A lower bound from overlapping impurity models for a 12-site piece of the triangular lattice in the Hubbard model

The sites, with one orbital each, lie on a triangular grid:

       1
 2   3   4       5
   6   7   8   9  10
    11  12

The 20 nearest-neighbour bonds are 2–3–4, 6–7–8–9–10, 11–12, 1–3, 1–4, 2–6, 3–6, 3–7, 4–7, 4–8, 5–9, 5–10, 6–11, 7–11, 7–12 and 8–12. The Hamiltonian is H = −t Σ hᵢⱼ + U Σ nᵢ↑nᵢ↓, where hᵢⱼ = Σσ (c†ᵢσ cⱼσ + h.c.) hops along a bond. Here t = 1 and U = 3, so energies are in units of t.

We bound E₀, the lowest energy of this finite lattice model with six electrons, by writing H as small impurity models plus free electrons.

Bounds are rounded outwards (lower ones down, upper ones up). Gaps and their percentages come from the printed numbers.

The one-electron levels are −3.952, −2.210, −1.684, −1.382, −0.110, 0.509, 0.803, 1, 1.265, 1.591, 2 and 2.170, so six free electrons close a shell below a gap of 0.302. The best determinant found, with Sᶻ = 1, gives −13.394 and a Lanczos vector of spin 0 over 48,400 determinants gives E₀ ≤ −13.913. The difference, 0.519, serves as the correlation energy.

Let P be the spin-summed density matrix of free electrons at a temperature τ. For τ = 0.3, the best of seven tried for single sites, the chemical potential is −1.49 and the occupations, each rounded from its full value, are over 1.99, 1.83, 1.32, 0.83, 0.02 and under 0.01 (×7). In P, site i is tied to just one other orbital, its bath fᵢ ∝ Σ Pᵢⱼcⱼ over j ≠ i. Since 3n↑n↓ = 1.5(n − 1)² + 1.5(n − 1), we take from H, for each site, the two-orbital piece 1.5(nᵢ − 1)² − vΣσ(c†ᵢσfᵢσ + h.c.) + a(nᵢ − 1) + b(Σσ f†ᵢσfᵢσ − 1), with fᵢ normalized. What remains has no interaction, and the lowest energies of all the parts add up to a lower bound, although the fᵢ overlap. A piece's lowest energy is taken over all electron numbers. Below, fᵢ is row i of 100P, rounded and without its smallest entries, for the first of the equivalent sites; v, a and b are tuned; and the slack is the piece's mean in the symmetry-averaged trial state less its bound.

sites | fᵢ ∝ | v | a | b | energy ≥ | slack
1 | 39c₃ + 37c₄ − 15c₁₁ + 14c₂ − 13c₁₂ + 9c₇ + 6c₆ + 5c₈ | 0.28 | 1.84 | 0.12 | −0.5368 | 0.037
2 | 38c₃ + 36c₆ − 15c₈ + 14c₁ − 12c₁₂ + 10c₇ − 8c₉ + 7c₄ + 7c₁₁ | 0.3 | 1.9 | 0.13 | −0.5971 | 0.025
3 | 39c₁ + 39c₄ + 39c₆ + 38c₂ + 28c₇ − 8c₁₂ − 7c₉ − 4c₅ − 4c₁₀ + 4c₁₁ | 0.78 | 1.99 | 0.47 | −1.2631 | 0.083
4 | 39c₃ + 37c₁ + 30c₇ + 29c₈ + 8c₉ + 8c₁₂ + 7c₂ + 7c₆ | 0.3 | 1.66 | 0.15 | −0.4558 | 0.058
5, 10 | 55c₉ + 51c₁₀ + 17c₈ − 6c₁₁ − 4c₃ − 4c₆ − 4c₇ | 0.6 | 2.03 | 0.32 | −1.0386 | 0.030
6 | 39c₃ + 36c₂ + 33c₇ + 31c₁₁ + 10c₁₂ − 9c₉ + 7c₄ + 6c₁ − 4c₅ − 4c₈ − 4c₁₀ | 0.36 | 1.7 | 0.19 | −0.5551 | 0.055
7 | 41c₁₂ + 39c₁₁ + 37c₈ + 33c₆ + 30c₄ + 28c₃ + 10c₂ + 9c₁ + 5c₉ − 4c₅ − 4c₁₀ | 0.88 | 2.24 | 0.52 | −1.5191 | 0.056
8 | 38c₁₂ + 37c₇ + 33c₉ + 29c₄ + 17c₅ + 17c₁₀ + 17c₁₁ − 15c₂ + 5c₁ − 4c₆ | 0.4 | 1.73 | 0.21 | −0.6207 | 0.043
9 | 55c₅ + 55c₁₀ + 33c₈ − 9c₆ + 9c₁₂ − 8c₂ + 8c₄ − 7c₃ + 5c₇ − 3c₁₁ | 0.86 | 2.07 | 0.53 | −1.4112 | 0.029
11 | 39c₇ + 38c₁₂ + 31c₆ + 17c₈ − 15c₁ + 7c₂ − 6c₅ − 6c₁₀ + 4c₃ − 3c₉ | 0.29 | 1.71 | 0.14 | −0.4691 | 0.060
12 | 41c₇ + 38c₈ + 38c₁₁ − 13c₁ − 12c₂ + 10c₆ + 9c₉ − 8c₃ + 8c₄ | 0.52 | 2.02 | 0.27 | −0.9299 | 0.082

The 12 pieces add up to at least −10.4351. H's one-body matrix less theirs has eigenvalues e = −4.877, −3.080, −2.849, −2.846, −2.706, −2.255, −1.995, −1.959, −1.591, −0.969, −0.777 and −0.387, and the remainder is Σ e(n − 1) over those orbitals, plus (U/2)(6 − 12) = −9. With 6 electrons Σ e(n − 1) is at least 4.679, so E₀ ≥ −9 + 4.679 − 10.4351 = −14.7561. The 12 pieces' slacks add up to 0.588, which is 70% of the 0.8431 between this and the upper bound. The pieces take so much hopping that the gap at the Fermi level shrinks from 0.302 to almost nothing in the remainder.

With P unrounded, τ sets how far the baths reach. A piece can also be a bond with its baths (orthogonalized to it and each other), any one-body terms and tuned shares of U. Each bound is found and verified in about 0.3 s for sites and 3.2 s for bonds, and gaps are shares of the correlation energy.

τ | neighbours' share of Σ Pᵢⱼ², i ≠ j | E₀ ≥ from 12 sites | gap | E₀ ≥ from 20 bonds | gap
0.1 | 85% | −14.798 | 171% | −14.358 | 86%
0.2 | 89% | −14.791 | 169% | −14.421 | 98%
0.3 | 91% | −14.735 | 158% | −14.386 | 91%
0.5 | 93% | −14.738 | 159% | −14.339 | 82%
0.7 | 95% | −14.825 | 176% | −14.335 | 81%
1 | 97% | −14.929 | 196% | −14.357 | 86%
2 | 98% | −15.020 | 213% | −14.427 | 99%

Without baths, the bounds and gaps are −15.692 (343%) for sites, −15.579 (321%) for bonds and −15.062 (221%) for triples. At best, −14.335 ≤ E₀ ≤ −13.913. At other U, the best of those temperatures give:

U | best determinant | E₀ ≤ | τ | E₀ ≥ from sites | gap | τ | E₀ ≥ from bonds | gap
0.5 | −15.2870 | −15.3071 | 0.1 | −15.4079 | 501% | 0.1 | −15.3466 | 197%
1 | −14.886 | −14.964 | 0.1 | −15.208 | 313% | 0.1 | −15.069 | 135%
2 | −14.104 | −14.382 | 0.3 | −14.946 | 203% | 0.5 | −14.645 | 95%
4 | −12.752 | −13.532 | 0.5 | −14.556 | 131% | 0.7 | −14.102 | 73%
8 | −10.739 | −12.581 | 0.5 | −14.151 | 85% | 1 | −13.576 | 54%